The band edge of a layered potential

(a) A particle on the line has H = −d²/dx² + V (ħ²/2m = 1). V is periodic, and each period has layers of widths w = (1/2, 1, 1/2, 1/4, 1/2) and heights h = (0, 4, 1, 2, 1). Enclose the bottom E₀ of the spectrum.
(b) As in (a), with h = (0, 6, 1, 2, 1).
(c) As in (a), with h = (0, 10, 1, 2, 1).

Bounds are rounded outwards (lower ones down, upper ones up), the free gap is rounded down, and the rank-one test's sum is rounded up. Percentages come from the rounded numbers as printed.

(a) The bottom belongs to a periodic function, and H ≥ V + W′ − W² for any W. The mean of V is μ = (4 + 1/2 + 1/2 + 1/2)/(11/4) = 2, an upper bound. With W′ = μ − V, W passes the interfaces at 0, 1, −1, −1/2, −1/2, 0 plus a constant, so centring it gives E₀ ≥ 2 − 1² = 1.

On one period −d²/dx² ≥ Δ(1 − |1⟩⟨1|), with Δ ≤ 4π²/(Σw)², the free gap, and |1⟩ the normalized constant. By Cauchy–Schwarz, H ≥ E if E < Δ and Σw/(h + Δ − E) ≤ Σw/Δ. Here 64π²/121 > 26/5 = Δ, and E = 25/16 passes the rank-one test: 40/291 + 80/611 + 40/371 + 20/451 + 40/371 ≤ 0.52837 ≤ 55/104. So E₀ ≥ 25/16 > 1.562.

For an upper bound let g be periodic with mean zero and g″ = V − μ, so that ∫Vg = −∫g′². At depth t in each layer, the first-order correction is
  g = 25/88 − 3t/22 − t²: ∫g′² = 709/2904, ∫g² = 4247/232320
  g = −3/88 − 25t/22 + t²: ∫g′² = 511/1452, ∫g² = 9227/116160
  g = −15/88 + 19t/22 − t²/2: ∫g′² = 577/2904, ∫g² = 923/232320
  g = 3/22 + 4t/11: ∫g′² = 4/121, ∫g² = 49/5808
  g = 5/22 + 4t/11 − t²/2: ∫g′² = 49/2904, ∫g² = 8923/232320
In all ∫g′² = 223/264, ∫g² = 3137/21120 and ∫(V − μ)g² = 211/2640. So 1 + (4/5)g gives E₀ ≤ 2 + (−223/275 + 211/4125)/(11/4 + 3137/33000) < 1.733.

So 1.562 ≤ E₀ ≤ 1.733, a gap of 63% of the depth below V's mean (0.272). Numerically (uncertified) E₀ ≈ 1.7284. On the same scale the lower bounds 1.000 and 1.562 miss it by 268% and 61%, and the upper bounds 2.000 and 1.733 by 100% and 1.7%.

(b) The mean of V is μ = (6 + 1/2 + 1/2 + 1/2)/(11/4) = 30/11, an upper bound. With W′ = μ − V, W passes the interfaces at 0, 15/11, −21/11, −23/22, −19/22, 0 plus a constant, so centring it gives E₀ ≥ 30/11 − (18/11)² = 6/121 > 0.0495.

Here 64π²/121 > 26/5 = Δ, and E = 9/5 passes the rank-one test: 5/34 + 5/47 + 5/44 + 5/108 + 5/44 ≤ 0.5271 ≤ 55/104. So E₀ ≥ 9/5 = 1.8.

At depth t in each layer, the first-order correction is
  g = 19/44 − 9t/22 − 15t²/11: ∫g′² = 651/968, ∫g² = 279/7744
  g = −5/44 − 39t/22 + 18t²/11: ∫g′² = 441/484, ∫g² = 2159/9680
  g = −1/4 + 3t/2 − 19t²/22: ∫g′² = 1747/2904, ∫g² = 1559/116160
  g = 25/88 + 7t/11 − 4t²/11: ∫g′² = 109/1452, ∫g² = 4969/154880
  g = 37/88 + 5t/11 − 19t²/22: ∫g′² = 91/2904, ∫g² = 1129/10560
In all ∫g′² = 55/24, ∫g² = 17381/42240 and ∫(V − μ)g² = 23261/58080. So 1 + (3/4)g gives E₀ ≤ 30/11 + (−275/128 + 69783/309760)/(11/4 + 52143/225280) < 2.0823.

So 1.8000 ≤ E₀ ≤ 2.0823, a gap of 43% of the depth below V's mean (0.652). Numerically (uncertified) E₀ ≈ 2.07559. On the same scale the lower bounds 0.0495 and 1.8000 miss it by 311% and 42%, and the upper bounds 2.7273 and 2.0823 by 100% and 1.0%.

(c) The mean of V is μ = (10 + 1/2 + 1/2 + 1/2)/(11/4) = 46/11, an upper bound. With W′ = μ − V, W passes the interfaces at 0, 23/11, −41/11, −47/22, −35/22, 0 plus a constant, so centring it gives E₀ ≥ 46/11 − (32/11)² = −518/121 > −4.281, no better than min V.

Here 64π²/121 > 26/5 = Δ, and E = 2 passes the rank-one test: 5/32 + 5/66 + 5/42 + 5/104 + 5/42 ≤ 0.519 ≤ 55/104. So E₀ ≥ 2.

At depth t in each layer, the first-order correction is
  g = 8/11 − 21t/22 − 23t²/11: ∫g′² = 6337/2904, ∫g² = 10669/116160
  g = −3/11 − 67t/22 + 32t²/11: ∫g′² = 4123/1452, ∫g² = 5303/7260
  g = −9/22 + 61t/22 − 35t²/22: ∫g′² = 5983/2904, ∫g² = 1223/23232
  g = 51/88 + 13t/11 − 12t²/11: ∫g′² = 103/484, ∫g² = 58163/464640
  g = 71/88 + 7t/11 − 35t²/22: ∫g′² = 343/2904, ∫g² = 8083/23232
In all ∫g′² = 1957/264, ∫g² = 56941/42240 and ∫(V − μ)g² = 26927/11616. So 1 + (2/3)g gives E₀ ≤ 46/11 + (−1957/297 + 26927/26136)/(11/4 + 56941/95040) < 2.522.

So 2.000 ≤ E₀ ≤ 2.522, a gap of 31% of the depth below V's mean (1.68). Numerically (uncertified) E₀ ≈ 2.4974. On the same scale the lower bounds −4.281 and 2.000 miss it by 403% and 30%, and the upper bounds 4.182 and 2.522 by 100% and 1.5%.